10 + 10 unequal charges on the sphere S² with the Gaussian core exp(−3r²)

20 classical particles lie on the unit sphere in ℝ³: 10 of kind A with charge q = 1 and 10 of kind B with charge q = 10. A pair at chord distance r has the energy qq′ times exp(−3r²). Enclose the lowest total energy E₀.

Bounds are rounded outwards (lower ones down, upper ones up). Unless stated otherwise, gaps come from the printed bounds.

With t = x·y = 1 − r²/2, two unit charges have f(t) = exp(6t − 6). The zonal polynomials of S² are P₁ = t, P₂ = (3t² − 1)/2, P₃ = (5t³ − 3t)/2, P₄ = (35t⁴ − 30t² + 3)/8, … By the addition theorem, Σ_ij z_i z_j P_k(t_ij) ≥ 0 for any weights z.

First take z = q. Then any h = Σ c_k P_k ≤ f with c₁, c₂, … ≥ 0 gives E₀ ≥ [12100c₀ − 1010h(1)]/2, as Σq = 110 and Σq² = 1010. That is the Delsarte–Yudin problem for M = 1210/101 ≈ 11.98 equal particles. If their low multipoles vanished, a particle's partners would have Σ t^j = M⟨t^j⟩ − 1, with the uniform average ⟨t^j⟩, that is −1, 2.9934, −1, 1.396, −1, … The best h of degree m touches f at the nodes t of their Gauss or Radau rule, with weights w, and proves 505 Σ w f. The table uses the unrounded t and w.
m | t (w) | f(t) | lower bound
1 | −0.091 (10.98) | 0.001435 | 7.9
2 | −1 (2.66), 0.200 (8.32) | 6.144×10⁻⁶, 0.008217 | 34.5
3 | −0.641 (5.13), 0.390 (5.85) | 5.309×10⁻⁵, 0.02573 | 76.1
4 | −1 (1), −0.448 (4.99), 0.447 (5) | 6.144×10⁻⁶, 0.0001687, 0.03613 | 91.5

A single h touches f at the same t for all pairs, whatever their charges. Instead give pairs of the kinds a and b their own h_ab = c_ab + Σ G_k[a, b] P_k ≤ f. If the matrices G_k are positive semidefinite, each multipole term T_k = ½ Σ_ij q_i q_j G_k[a_i, a_j] P_k(t_ij) is nonnegative, and E is a constant plus Σ_pairs qq′(f − h_ab) + Σ T_k. A certificate of degree 4, checked in interval arithmetic, is
h_AA = 0.04029 + 0.21059 P₁ + 0.23398 P₂ + 0.19634 P₃ + 0.13266 P₄
h_AB = 0.05472 + 0.1442 P₁ + 0.15184 P₂ + 0.10733 P₃ + 0.04497 P₄
h_BB = 0.041241 + 0.09875 P₁ + 0.09854 P₂ + 0.05868 P₃ + 0.01764 P₄
The G_k pass an exact positivity test, with determinants 2.1×10⁻⁶, 1.0×10⁻⁶, 1.5×10⁻⁶, 0.00032. The constant is qq′c_ab for each pair, less ½q² Σ_k G_k[a, a] for each particle:
E₀ ≥ 45 × 0.04029 + 1000 × 0.05472 + 4500 × 0.041241 − 5 × 0.77357 − 500 × 0.27361 = 101.4447.

Semidefinite programs give the best certificates. The middle columns are the dual optimum's nearest shell with at least 0.05 partners, as t (partners), and are uncertified.
degree | A around A | A around B | B around B | lower bound | seconds
1 | 0.057 (9) | −0.025 (10) | −0.107 (9) | 8.1 | 0.08
2 | 0.415 (8.05) | 0.294 (7.3) | 0.176 (6.88) | 36.2 | 0.1
4 | 0.801 (8.13) | 0.573 (3.33) | 0.407 (4.42) | 101.47 | 0.2
5 | 0.899 (6.13) | 0.547 (3.65) | 0.416 (4.26) | 105.58 | 0.1
7 | 0.923 (5.69) | 0.545 (3.46) | 0.418 (4.27) | 106.54 | 0.3
12 | 1 (1.03) | 0.521 (3.59) | 0.422 (4.24) | 106.869 | 0.4
20 | 1 (1.07) | 0.521 (3.6) | 0.423 (4.23) | 106.886 | 0.7

The best of 800 numerical descents has its nearest pairs in these ranges (up to four in a row).
pairs | t (partners) | energy of all such pairs
A around A | 1 to 0.99 (2.6), 0.88 (0.4), 0.81 to 0.79 (2.8), 0.43 (0.8) | 18.4015
A around B | 0.62 (0.4), 0.56 to 0.45 (3.2), 0.05 (0.8), −0.34 to −0.49 (4.4) | 22.6441
B around B | 0.45 to 0.38 (4.2), −0.23 (0.2), −0.38 (0.8), −0.44 to −0.53 (3) | 66.7744
So 106.886 ≤ E₀ ≤ 107.820. Relative to the upper bound, the gap is 15% with a single h of degree 4, and with matrices 92% at degree 1, 66% at 2, 5.9% at 4, 2.1% at 5, 1.2% at 7, 0.88% at 12 and 0.87% at 20.

From unrounded values, the last gap comes from f − h on BB pairs (22%), T₆ (17%), f − h on AB pairs (15%), T₇ (15%) and other terms, each no larger (31% in all). In the degree-20 certificate, the top eigenvectors of G₁, G₂, …, times the charges, weight a B 7.04, 6.66, 5.8, 4.23, 1.94, −0.61, −3.07, −3.58 times as much as an A, against the charge ratio 10.